Replacing the long-range repulsion in m-xylylene by a short-range lower bound

The molecule is C₈H₈, with the SMILES [CH2]c1cccc([CH2])c1. Its eight carbons, numbered in that order, have one π orbital each, and the eight bonds are 1–2–…–7, 2–8 and 6–8. The Hamiltonian is H = −t Σ hᵢⱼ + U Σ nᵢ↑nᵢ↓ + Σ Vᵢⱼ(nᵢ − 1)(nⱼ − 1), where hᵢⱼ = Σσ (c†ᵢσ cⱼσ + h.c.) hops along a bond. Here t = 2.4 eV and U = 11.26 eV. The geometry is idealized as flat, with bonds of 1.4 Å, regular rings and radial bonds from the rings. The last sum has each pair of atoms once. At r Å apart, Vᵢⱼ is Ohno's form U/√(1 + (Ur/14.4)²) rounded to 0.01 eV, which at the shortest distances gives 7.59 eV at 1.40 Å, 5.25 eV at 2.425 Å and 4.68 eV at 2.80 Å.

E₀ is the lowest energy of this finite Pariser–Parr–Pople model with eight π electrons. How much of the repulsion can a short-range model keep, while staying below it as an operator?

Bounds are rounded outwards (lower ones down, upper ones up), and the uniform repulsion W is rounded down. Errors come from the printed numbers.

Up to one-body terms the repulsion is ½Σᵢⱼ Vᵢⱼnᵢnⱼ, with Vᵢᵢ = U. Its rows for inequivalent atoms are:
atom 1: 11.26, 7.59, 5.25, 3.67, 3.28, 3.67, 2.87, 5.25
atom 2: 7.59, 11.26, 7.59, 5.25, 4.68, 5.25, 3.67, 7.59
atom 3: 5.25, 7.59, 11.26, 7.59, 5.25, 4.68, 3.28, 5.25
atom 4: 3.67, 5.25, 7.59, 11.26, 7.59, 5.25, 3.67, 4.68
atom 8: 5.25, 7.59, 5.25, 4.68, 5.25, 7.59, 5.25, 11.26

Put xᵢ = nᵢ − 1, so that Σxᵢ = 0; all eigenvalues below are on such neutral vectors. If V − W is positive semidefinite on them, dropping ½x·(V − W)x can only lower the energy. This is Onsager's argument, and it leaves the repulsion W and a one-body potential. The simpler model's ground state, tried in the full H, also gives an upper bound. A uniform on-site W can be as large as V's least eigenvalue, 1.814 eV, whose charge pattern is (0.09, −0.47, 0.36, −0.36, 0.36, −0.47, 0.09, 0.39). With W = 1.81 eV, the dropped term's mean in H's numerical ground state is spread over V's eigenvectors as follows.

eigenvalue v | ⟨x²⟩ along it | ½(v − 1.81)⟨x²⟩
1.814 | 0.7535 | 0.002
2.503 | 0.5332 | 0.185
2.955 | 0.5417 | 0.310
4.987 | 0.2966 | 0.471
5.614 | 0.2722 | 0.518
10.184 | 0.1473 | 0.617
12.920 | 0.1193 | 0.663

A small semidefinite program then chooses, for each of three ranges, a W that is positive semidefinite on neutral vectors and makes that mean nearly least, and V − W ⪰ 0 is checked exactly after rounding. The table has one entry of each symmetry class where some W isn't 0.

atom or pair | V | W on-site | W up to one bond | W up to two bonds
1 | 11.26 | 5.51 | 5.91 | 8.38
2 | 11.26 | 0.62 | 4.09 | 6.32
3 | 11.26 | 2.93 | 4.43 | 6.77
4 | 11.26 | 1.06 | 5.21 | 6.01
8 | 11.26 | 3.15 | 4.53 | 7.05
1–2 | 7.59 | 0 | 1.75 | 3.92
2–3 | 7.59 | 0 | 1.18 | 2.91
2–8 | 7.59 | 0 | 1.34 | 3.03
3–4 | 7.59 | 0 | 1.64 | 2.73
1–3 | 5.25 | 0 | 0 | 1.97
1–8 | 5.25 | 0 | 0 | 1.89
2–4 | 5.25 | 0 | 0 | 0.19
2–6 | 5.25 | 0 | 0 | 0.32
3–5 | 5.25 | 0 | 0 | 0.77
3–8 | 5.25 | 0 | 0 | 0.95

Each interacting model's energy is certified by Cholesky factorization in every spin sector, in about 2.5 s. The best determinant found, with Sᶻ = 1, gives −15.622 eV, which is 0.742 eV above the last row's upper bound. Errors are measured from that bound, as shares of this correlation energy.

W | largest eigenvalue of V − W | dropped term's mean in H's state | Σ⟨nᵢ↑nᵢ↓⟩ in the simpler model | E₀ ≥ | E₀ ≤ | lower bound's error
none (Hartree) | 12.92 | 5.175 | degenerate | −22.635 | – | 845%
uniform on-site | 11.11 | 2.766 | 1.57 | −19.608 | −15.757 | 437%
on-site | 10.03 | 2.088 | 1.47 | −18.783 | −15.948 | 326%
up to one bond | 5.96 | 0.824 | 1.40 | −17.248 | −16.295 | 119%
up to two bonds | 0.98 | 0.112 | 1.34 | −16.480 | −16.360 | 16%
all of V | 0.00 | 0.000 | 1.33 | −16.365 | −16.364 | –

Cutting V off in the fluctuations x, while keeping the one-body potential, isn't safe. Taking U alone or U and the bonds' Vᵢⱼ as W leaves least eigenvalues of −9.45 and −10.19 eV in V − W, and gives energies of about −9.449 and −18.961 eV, the first of which is above E₀.